Bounds on the charge gap of the indenyl radical in the Pariser–Parr–Pople model

The molecule is C₉H₇, with the SMILES [CH]1C=Cc2ccccc21. Its nine carbons, numbered in that order, have one π orbital each, and the 10 bonds are 1–2–…–9, 1–9 and 4–9. The Hamiltonian is H = −t Σ hᵢⱼ + U Σ nᵢ↑nᵢ↓ + Σ Vᵢⱼ(nᵢ − 1)(nⱼ − 1), where hᵢⱼ = Σσ (c†ᵢσ cⱼσ + h.c.) hops along a bond. Here t = 2.4 eV and U = 8 eV. The geometry is idealized as flat, with bonds of 1.4 Å and regular rings. The last sum has each pair of atoms once. At r Å apart, Vᵢⱼ is the screened form U/(2√(1 + 0.6117r²)) rounded to 0.01 eV, which at the shortest distances gives 2.70 eV at 1.40 Å, 1.97 eV at 2.265 Å and 1.87 eV at 2.42 Å.

E(N) is the lowest energy of this finite lattice model with N π electrons and any spin. We bound Δ = E(10) + E(8) − 2E(9), the model's ionization energy less its electron affinity.

Bounds are rounded outwards (lower ones down, upper ones up). Differences and percentages come from the printed numbers.

The Hückel levels are −5.5742, −3.7079, −2.8645, −1.7503, −0.7079, 2.1639, 3.1079, 4.0686 and 5.2645 eV, so nine free electrons leave an open shell, with one in the orbital at −0.7079 eV. Atom by atom, the frontier orbital is (0.54, 0, −0.54, −0.16, 0.34, 0.26, −0.26, −0.34, 0.16) at −0.7079 eV. The interaction alone is least for occupations such as 111111110, 111111111 and 211111111, with 8, 9 and 10 electrons.

energy | N = 8 | N = 9 | N = 10 | second difference
free electrons | −27.7938 | −28.5017 | −29.2096 | 0.0000
least interaction energy | 0 | 0 | 8 | 8
best determinant found (upper bounds) | −18.261 | −16.678 | −11.703 | 3.392
Lanczos vector (upper bounds) | −19.882 | −18.284 | −13.330 | 3.356

The Lanczos vectors have spins 0, 1/2 and 0. To prove Δ > 0, lower bounds on E(8) and E(10) must add up to more than 2×(−18.284) = −36.568 eV. For each N we minimize ⟨H⟩ over moments for which ⟨A†B⟩ is a positive semidefinite matrix and ⟨A†(Σnᵢ − N)⟩ = 0, averaging over the symmetry (1↔3, 4↔9, 5↔8, 6↔7), and verify the dual solution in interval arithmetic. For N = 9 every multiplet has a member with total Sᶻ = ½, so that is fixed too. Rung 0 draws A and B from 1, cᵢσ, nᵢ, nᵢ↑nᵢ↓, cᵢ↑cᵢ↓ and the spins Sᵢ, and each later rung adds a family, all together with adjoints, spin-rotated images and i ↔ j.

rung | added | most moments | seconds | E(8) ≥ | E(9) ≥ | E(10) ≥ | Δ ≥ | Δ ≤
0 | – | 263 | 0.3 | −28.138 | −28.410 | −21.720 | −13.290 | 23.608
1 | nᵢ↓cᵢ↑ on the 9 atoms | 375 | 0.4 | −22.739 | −20.475 | −15.402 | −1.573 | 7.738
2 | c†c and cc on all 36 pairs (the D, Q and G conditions) | 2811 | 64 | −20.478 | −18.695 | −13.699 | 2.391 | 4.178
3 | Sᶻᵢcⱼ↑ + S⁻ᵢcⱼ↓ on the 10 bonds | 3125 | 73 | −20.435 | −18.656 | −13.669 | 2.464 | 4.100
4 | nᵢcⱼ↑ on the 10 bonds | 3734 | 79 | −20.391 | −18.629 | −13.644 | 2.533 | 4.046

Rung 2 is the first to prove Δ > 0. By the last, nine electrons are favoured over both 8 and 10 for every chemical potential between −18.284 + 20.391 = 2.107 and −13.644 + 18.284 = 4.640 eV. The last brackets on the three energies are 0.509, 0.345 and 0.314 eV wide, which makes that on Δ 1.513 eV wide, or 45% of the trial states' |Δ|.

Rung 2 gives these bounds when it is told less about the sector.

rung 2 with | E(8) ≥ | E(9) ≥ | E(10) ≥ | Δ ≥ | Δ ≤
no condition on Sᶻ | −20.478 | −18.885 | −13.699 | 2.391 | 4.558
only ⟨Σnᵢ⟩ = N | −20.480 | −18.886 | −13.700 | 2.388 | 4.560

These are some of the last rung's uncertified moments, with the symmetry-averaged trial states' in brackets.

moment | N = 8 | N = 9 | N = 10
⟨n₁⟩ | 0.814 (0.758) | 0.978 (0.973) | 1.193 (1.200)
⟨n₂⟩ | 0.932 (0.973) | 1.042 (1.048) | 1.125 (1.130)
⟨n₄⟩ | 0.968 (1.008) | 1.023 (1.024) | 1.097 (1.102)
⟨n₅⟩ | 0.853 (0.827) | 0.980 (0.981) | 1.057 (1.048)
⟨n₆⟩ | 0.899 (0.920) | 0.998 (0.998) | 1.091 (1.085)
Σ⟨nᵢ↑nᵢ↓⟩ | 0.988 (1.181) | 1.406 (1.508) | 2.092 (2.197)

For the plain Hubbard model on the same graph, in units of t, rung 2 gives:

model | E(8) | E(9) | E(10) | Δ ≥ | trial Δ | Δ ≤
Hubbard, U = 1t | [−9.941, −9.901] | [−9.847, −9.813] | [−9.543, −9.516] | 0.142 | 0.209 | 0.277
Hubbard, U = 2t | [−8.692, −8.521] | [−8.186, −8.054] | [−7.240, −7.134] | 0.176 | 0.453 | 0.717
Hubbard, U = 4t | [−7.170, −6.575] | [−5.892, −5.486] | [−3.492, −3.116] | 0.310 | 1.281 | 2.093